Weighted Anderson clusters for the spin-(½, 1, 1) Heisenberg distorted diamond chain

Each cell n ∈ ℤ has spins aₙ, bₙ and cₙ of lengths ½, 1 and 1 (ħ = 1), and

H = Σₙ [−aₙ·bₙ − cₙ·aₙ₊₁ + 0.5 bₙ·cₙ + 1.5 (aₙ·cₙ + bₙ·aₙ₊₁)].

Bound the ground-state energy per cell, e, by sharing each coupling among its copies in a finite cluster, equally and then optimally.

Gaps and percentage ranges come from the printed, rounded bounds, and the ranges are rounded outwards (lower ends down, upper ends up).

If the translates of K add up to H, then e is at least K's lowest level. All bounds are verified and rounded outwards. On the consecutive sites a₁, b₁, c₁, a₂ (written a₁…a₂), equal shares give

K = −a₁·b₁ − c₁·a₂ + (1/2) b₁·c₁ + (3/2) (a₁·c₁ + b₁·a₂).

For total spin 0, with a₁ + b₁ of length ½ or 3/2, the matrix is [[7/3, −5√2/6], [−5√2/6, −13/3]]. The sectors of K begin at −(2 + 5√2)/2 ≈ −4.536 for total spin 0 (2 multiplets), −3.628 for 1 (4), −1.682 for 2 (3) and 1 for 3 (1). So e ≥ −4.536.

On a₁…b₂, equal shares give

K = −(1/2) (a₁·b₁ + a₂·b₂) − c₁·a₂ + (1/2) b₁·c₁ + (3/2) (a₁·c₁ + b₁·a₂).

The sectors of K begin at −3.378 for total spin 0 (4 multiplets), −4.377 for 1 (9), −3.494 for 2 (8), −1.608 for 3 (4) and 1 for 4 (1). So e ≥ −4.377.

The lowest multiplet has ⟨a₁·b₁⟩ = 0.45 and ⟨a₂·b₂⟩ = 0.24. To first order, moving part of a negative coupling to a copy with a lower mean raises the level. Optimizing and rounding gives

K = 0.25 a₁·b₁ − 1.25 a₂·b₂ − c₁·a₂ + 0.5 b₁·c₁ + 1.5 a₁·c₁ + 1.5 b₁·a₂.

The sectors of K begin at −3.245 for total spin 0, −4.303 for 1, −3.428 for 2, −1.587 for 3 and 1 for 4. So e ≥ −4.303.

Matrix-product states of bond dimension χ give e ≤ −3.474 (χ = 2), −3.700 (χ = 4), −3.740 (χ = 8), −3.752 (χ = 16) and −3.755 (χ = 32 to 48). For 10 of the 17 clusters tried, picked by their results, the table has the lower bound with equal shares, that level's total spin, and the bound with optimized shares. A gap is the distance to −3.755 as a fraction of |e| ≈ 3.755.

cluster | spins | states | equal shares | total spin | gap | optimized | gap | time
a₁…a₂ | 4 | 36 | −4.536 | 0 | 21% | −4.536 | 21% | 0.02 s
b₁…c₂ | 5 | 162 | −3.926 | ½ | 4.6% | −3.926 | 4.6% | 0.03 s
a₁…c₂ | 6 | 324 | −4.091 | 0 | 8.9% | −3.926 | 4.6% | 0.06 s
b₁…a₃ | 6 | 324 | −4.091 | 0 | 8.9% | −3.926 | 4.6% | 0.06 s
c₁…b₃ | 6 | 324 | −4.285 | 0 | 14% | −4.232 | 13% | 0.05 s
b₁…b₃ | 7 | 972 | −3.989 | 1 | 6.2% | −3.872 | 3.1% | 0.1 s
b₁…c₃ | 8 | 2916 | −3.879 | 0 | 3.3% | −3.839 | 2.2% | 0.3 s
a₁…c₃ | 9 | 5832 | −3.932 | ½ | 4.7% | −3.818 | 1.7% | 0.6 s
b₁…b₄ | 10 | 17496 | −3.879 | 3/2 | 3.3% | −3.808 | 1.4% | 1 s
c₁…c₄ | 10 | 17496 | −3.879 | 3/2 | 3.3% | −3.808 | 1.4% | 1 s

So −3.808 ≤ e ≤ −3.755. The lower bound comes from the row c₁…c₄, whose shares are listed below. The cluster c₁…b₃, which cuts b₁·c₁, a₁·c₁, b₁·a₂ on the left and b₃·c₃, a₃·c₃, b₃·a₄ on the right, leaves an optimized gap of 0.477, which is 2.8 times the 0.171 of a₁…c₂, which cuts c₀·a₁, b₀·a₁ on the left and c₂·a₃, b₂·a₃ on the right. On b₁…c₃ optimizing gains 0.040. With the rest kept equal, reweighting aₙ·bₙ and cₙ·aₙ₊₁ alone recovers 48% of the unrounded gain; bₙ·cₙ alone, 72%; aₙ·cₙ and bₙ·aₙ₊₁ alone, under 0.1% (separate gains need not add up).

On c₁…c₄, the rounded shares below, listed from left to right, prove e ≥ −3.808. At the optimum, some state of the lowest level gives all copies of a term one mean. The means are uncertified.

term | copies' means at equal shares | new shares | common mean at the optimum | trial state
aₙ·bₙ | 0.46, 0.40, 0.45 | −0.1, −0.55, −0.35 | 0.451 | 0.444
cₙ·aₙ₊₁ | 0.39, 0.44, 0.45 | −0.24, −0.47, −0.29 | 0.453 | 0.444
bₙ·cₙ | −1.40, −1.44, −1.68 | 0.16, 0.32, 0.02 | −1.492 | −1.483
aₙ·cₙ | −0.87, −0.62, −0.64 | 0.16, 0.85, 0.49 | −0.714 | −0.708
bₙ·aₙ₊₁ | −0.80, −0.79 | 0.8, 0.7 | −0.724 | −0.708

The classical energy is −3, so fluctuations deepen it by 25.1 to 27.0%. Linear spin-wave theory gives −3.6752, above [−3.808, −3.755].

With coupling J on aₙ·cₙ and bₙ·aₙ₊₁, the cluster a₁…b₂ has these rounded best shares. The upper bounds use χ ≤ 16.

J | equal-share bound | shares of aₙ·bₙ | e ≥ | e ≤
0.375 | −2.350 | 0.4, −1.4 | −2.314 | −2.212
0.75 | −2.988 | 0.5, −1.5 | −2.934 | −2.710
2.25 | −5.824 | 0.25, −1.25 | −5.733 | −4.825
3 | −7.292 | 0.5, −1.5 | −7.186 | −5.913